Classical Heisenberg spins on the centred square lattice, with J₁, J₂′ and J₃′

The infinite centred square lattice consists of the integer points (x, y), of type A where x + y is even and B where it is odd, with metric R² = x² + y². Each site has a classical unit vector S in three dimensions, and H = Σ J Sᵢ·Sⱼ, counting each pair once, with couplings labelled by symmetry class.

class | R² | example | pairs per site
1 | 1 | (0,0) to (1,0), A–B | 2
2′ | 2 | (1,0) to (0,1), B–B | 1
3′ | 4 | (−1,0) to (1,0), B–B | 1

Bound the ground-state energy per site, E₀, for (J₁, J₂′, J₃′) = (12, 7, 7), (−5, 1, −1), (5, 1, −1) and (12, 7, −4).

Decimal bounds are rounded outwards (lower ones down, upper ones up). Gaps come from the printed bounds.

The Luttinger–Tisza method relaxes |S| = 1 on every site to ⟨|S|²⟩ = 1 on average. The energy is then a quadratic form in Fourier modes, so E₀ ≥ min λ(k), where λ is the lowest eigenvalue of Λ = ½ Σ J e^(ik·r), summed over the separations r from one sublattice to another. Here k·r = ux + vy, and the sublattices are those of (0,0) and (1,0). The nonzero upper entries are
Λ₁₂ = J₁(cos u + cos v)
Λ₂₂ = 2J₂′ cos u cos v + J₃′(cos 2u + cos 2v)

Symmetric points of the zone, with some exact eigenvalues, are:
k₁ = (0°, 0°)
k₂ = (180°, 0°): 0, 2J₃′ − 2J₂′
k₃ = (90°, 90°): −2J₃′, 0

For (12, 7, 7), in terms of each class's mean C = ⟨Sᵢ·Sⱼ⟩, the energy per site is E = 24C₁ + 7C₂′ + 7C₃′ ≥ −38. A squared sum of the spins a, b, c, … of a cluster is never negative, and averaging it over the cluster's symmetry images constrains these means. Brackets give the classes of its pairs. Elaborate squares can do better than simple ones, but are listed only where they match the best bound from λ.
On the straight row a (−1,0), b (0,0), c (1,0) [ab, bc in class 1; ac in 3′], ⟨|a + 2b + c|²⟩ = 6 + 8C₁ + 2C₃′, so L₁ = 3 + 4C₁ + C₃′ ≥ 0.
On the centred square a (0,−1), b (−1,0), c (0,0), d (1,0), e (0,1) [ac, bc, cd, ce in 1; ab, ad, be, de in 2′; ae, bd in 3′], ⟨|a + b + 2c + d + e|²⟩ = 8 + 16C₁ + 8C₂′ + 4C₃′, so L₂ = 2 + 4C₁ + 2C₂′ + C₃′ ≥ 0.
On the square a (0,−1), b (−1,0), c (1,0), d (0,1) [ab, ac, bd, cd in 2′; ad, bc in 3′], ⟨|a − b − c + d|²⟩ = 4 − 8C₂′ + 4C₃′, so L₃ = 1 − 2C₂′ + C₃′ ≥ 0. So E + 29/2 = (3/2)L₁ + (9/2)L₂ + L₃ ≥ 0.
In floating point, λ = −13.7849, 0, −14 at the symmetric points. The least found is −14, at k₃. A grid of N steps along each reciprocal period misses at most B(2π/N)²/8, where B sums bounds on Λ's second derivatives in those phases. With B = 54, the grids N = 8, 64, 8192 (refined only where needed, in interval arithmetic) each have the least λ = −14, and so prove E₀ ≥ −18.2, −14.066, −14.0001, in 0.3 s. The eigenvector at (90°, 90°) would need |S|² = (0, 2) on the sublattices.
Lyons and Kaplan fix ⟨|S|²⟩ on each type of site, so a shift of Λ’s diagonal that sums to zero costs unit spins nothing. Adding −1/7 on A and 1/7 on B lifts the least λ to −97/7, at k₁ and k₃. With B = 54, the grid N = 4096 has the least λ = −97/7, and so proves E₀ ≥ −13.8572, in 3 s.
Coplanar spins at azimuth k·r + φ on the site at r (one φ for each sublattice), with k = (55.2°, 55.2°), φ = (0°, 180°), all at polar angle 90° (as whenever none is given), have C = (−0.5707, 0.3257, −0.3486) and E ≤ −13.8571. So −13.8572 ≤ E₀ ≤ −13.8571. Relative to the size of the upper bound, the gaps were 174% (bonds), 4.6% (squares), 1.0% (Luttinger–Tisza) and 0.00072% (Lyons–Kaplan, all from the grid and rounding).

For (−5, 1, −1), E = −10C₁ + C₂′ − C₃′ ≥ −12.
On (0,0), (1,0), (0,1) [ab, ac in 1; bc in 2′], ⟨|2a − b − c|²⟩ = 6 − 8C₁ + 2C₂′, so L₄ = 3 − 4C₁ + C₂′ ≥ 0. So E + 10 = L₄ + 6(1 − C₁) + (1 − C₃′) ≥ 0.
Here λ = −10, −4, 0 at the symmetric points. The least found is −10, at k₁.
Collinear spins with k = (0°, 0°), φ = (0°, 0°) have C = (1, 1, 1) and E = −10. So E₀ = −10. The gaps were 20% (bonds) and 0 (squares).

For (5, 1, −1), E = 10C₁ + C₂′ − C₃′ ≥ −12.
On the sites of L₄, ⟨|2a + b + c|²⟩ = 6 + 8C₁ + 2C₂′, so L₅ = 3 + 4C₁ + C₂′ ≥ 0. So E + 10 = L₅ + 6(1 + C₁) + (1 − C₃′) ≥ 0.
Here λ = −10, −4, 0 at the symmetric points. The least found is −10, at k₁.
Collinear spins with k = (0°, 0°), φ = (0°, 180°) have C = (−1, 1, 1) and E = −10. So E₀ = −10. The gaps were 20% (bonds) and 0 (squares).

For (12, 7, −4), E = 24C₁ + 7C₂′ − 4C₃′ ≥ −35. Better, E + 22 = L₂ + 5L₅ + 5(1 − C₃′) ≥ 0.
Here λ = −21.1868, −22, 0 at the symmetric points. The least found is −22, at k₂. The eigenvector at (180°, 0°) would need |S|² = (0, 2) on the sublattices.
Adding −5/7 on A and 5/7 on B lifts the least λ to −149/7, at k₁ and k₂. With B = 42, the grid N = 8192 has the least λ = −149/7, and so proves E₀ ≥ −21.2858.
Collinear spins with k = (0°, 0°), φ = (0°, 180°) have C = (−1, 1, 1) and E = −21. Coplanar spins with k = (180°, 0°), φ = (0°, 180°) and polar angles (0°, 149°) have C = (−0.85717, 0.46947, 1) and E ≤ −21.2857. So −21.2858 ≤ E₀ ≤ −21.2857. The gaps were 64% (bonds), 3.4% (squares) and 0.00047% (Lyons–Kaplan, all from the grid and rounding).